Ground-state bootstrap of two planar rotors with ferromagnetic coupling

The angles φⱼ have period 2π, and nⱼ = −i ∂/∂φⱼ has no cut-off. H = n₁² + n₂² + V, with
  V = −2 cos(φ₁ − φ₂) − cos 2φ₂.
Bound the ground energy E₀ on both sides.

Bounds are rounded outwards (lower ones down, upper ones up). Gaps and growth factors come from the printed numbers.

The ground state is invariant under (φ₁, φ₂) → (−φ₁, −φ₂) and (φ₁, φ₂) → (φ₁ + π, φ₂ + π). For an angle θ, write i[H, θ] = 2κm with [θ, m] = i, and V′ = i[m, V]. The stationarity of m sin tθ is the recursion 2κt⟨m cos tθ m⟩ = ⟨V′ sin tθ⟩ − ½κt³⟨cos tθ⟩. For instance, at t = 1:
  θ = φ₁ − φ₂: κ = 2, m = 0.5n₁ − 0.5n₂, V′ = 2 sin(φ₁ − φ₂) − sin 2φ₂
    ⟨m cos θ m⟩ = 0.25 + 0.125⟨cos(φ₁ + φ₂)⟩ − 0.25⟨cos(φ₁ − φ₂)⟩ − 0.25⟨cos(2φ₁ − 2φ₂)⟩ − 0.125⟨cos(φ₁ − 3φ₂)⟩
  θ = 2φ₂: κ = 4, m = 0.5n₂, V′ = −sin(φ₁ − φ₂) + sin 2φ₂
    ⟨m cos θ m⟩ = (1 + ⟨cos(φ₁ + φ₂)⟩ − 4⟨cos 2φ₂⟩ − ⟨cos(φ₁ − 3φ₂)⟩ − ⟨cos 4φ₂⟩)/16

For a real periodic F, H is the local energy ε = (H exp F)/exp F plus a positive form in the operators ∂ⱼ − ∂ⱼF. Take
  F = 0.5 cos(φ₁ − φ₂) + 0.2 cos 2φ₂
  ∂₁F = −0.5 sin(φ₁ − φ₂)
  ∂₂F = 0.5 sin(φ₁ − φ₂) − 0.4 sin 2φ₂
  ε = −0.33 − 0.2 cos(φ₁ + φ₂) − cos(φ₁ − φ₂) − 0.2 cos 2φ₂ + 0.25 cos(2φ₁ − 2φ₂) + 0.2 cos(φ₁ − 3φ₂) + 0.08 cos 4φ₂
A sum of squares proves ε ≥ −1.44, so E₀ ≥ −1.44. With more harmonics,
  F = 0.13 cos(φ₁ + φ₂) + 0.71 cos(φ₁ − φ₂) + 0.2 cos 2φ₂ − 0.03 cos(2φ₁ − 2φ₂) − 0.01 cos(φ₁ − 3φ₂) − 0.01 cos 4φ₂
  ε = −0.6059 + 0.024 cos 2φ₁ − 0.0276 cos(φ₁ + φ₂) − 0.5348 cos(φ₁ − φ₂) − 0.1556 cos 2φ₂ + 0.0145 cos(2φ₁ + 2φ₂) + 0.2667 cos(2φ₁ − 2φ₂) + 0.0804 cos(φ₁ + 3φ₂) + 0.1892 cos(φ₁ − 3φ₂) − 0.0826 cos 4φ₂ − 0.0852 cos(3φ₁ − 3φ₂) − 0.0524 cos(2φ₁ − 4φ₂) − 0.0052 cos(φ₁ + 5φ₂) − 0.0404 cos(φ₁ − 5φ₂) − 0.016 cos 6φ₂ + 0.0036 cos(4φ₁ − 4φ₂) + 0.0024 cos(3φ₁ − 5φ₂) + 0.0029 cos(2φ₁ − 6φ₂) + 0.0012 cos(φ₁ − 7φ₂) + 0.0008 cos 8φ₂
Now ε ≥ −1.12, so E₀ ≥ −1.12.

At level L, an operator O combines products of up to L of V's exponentials, and of up to L − 1 with one nⱼ. Every state has ⟨O†O⟩ ≥ 0, and the ground state is stationary and has ⟨O†[H, O]⟩ ≥ 0 too. The least and greatest ⟨H⟩ that they allow bound E₀, by exactly checked semidefinite duals. The gap is from the lower bound to the best trial energy, relative to the energy gained from V, −E₀ ≈ 0.906.

L | operators | lower, from ⟨O†O⟩ alone | lower | upper | gap | seconds
1 | 7 | −1.221 | −1.083 | none | 0.19 | 0.04
2 | 23 | −0.937 | −0.9095 | 0.860 | 0.0034 | 0.1
3 | 51 | −0.9104 | −0.9064292 | −0.468 | 5.1×10⁻⁶ | 0.7

Trial states give E₀ ≤ −0.647 (a product state) and E₀ ≤ −0.9064246 (all |nⱼ| ≤ 15). The bootstrap's upper bound can't pass about −0.78, the ground energy with n shifted by (0.5, 0), whose commutators are the same. With constraints left out at level 2:

restriction | lower | distance from the best trial energy grows by
no exponential multiplies an nⱼ | −0.949 | ×14
only multiples of one term's angle | −0.919 | ×4.1
no product of two exponentials | −0.947 | ×13
no new operator uses φ₁ − φ₂ | −1.026 | ×39
no new operator uses 2φ₂ | −0.971 | ×21

The constraints bound other means too. The last two columns are uncertified.

mean of | certified at level 2, with ⟨H⟩ ≤ the trial energy | an optimum of ⟨O†O⟩ ≥ 0 at level 1 | product state
cos(φ₁ − φ₂) | [0.615, 0.647] | 0.67 | 0.56
cos 2φ₂ | [0.272, 0.320] | 0.44 | 0.44
n₁² | [0.250, 0.288] | 0.24 | 0.35
n₁n₂ | [−0.231, −0.196] | −0.13 | 0 within 10⁻⁴
n₂² | [0.357, 0.413] | 0.31 | 0.56

Second-order perturbation theory gives −1.125, which is provably too low. The harmonic approximation min V + ½Σω, with min V ≈ −3 and ω ≈ 1.531, 3.696, gives −0.3865, which is provably too high.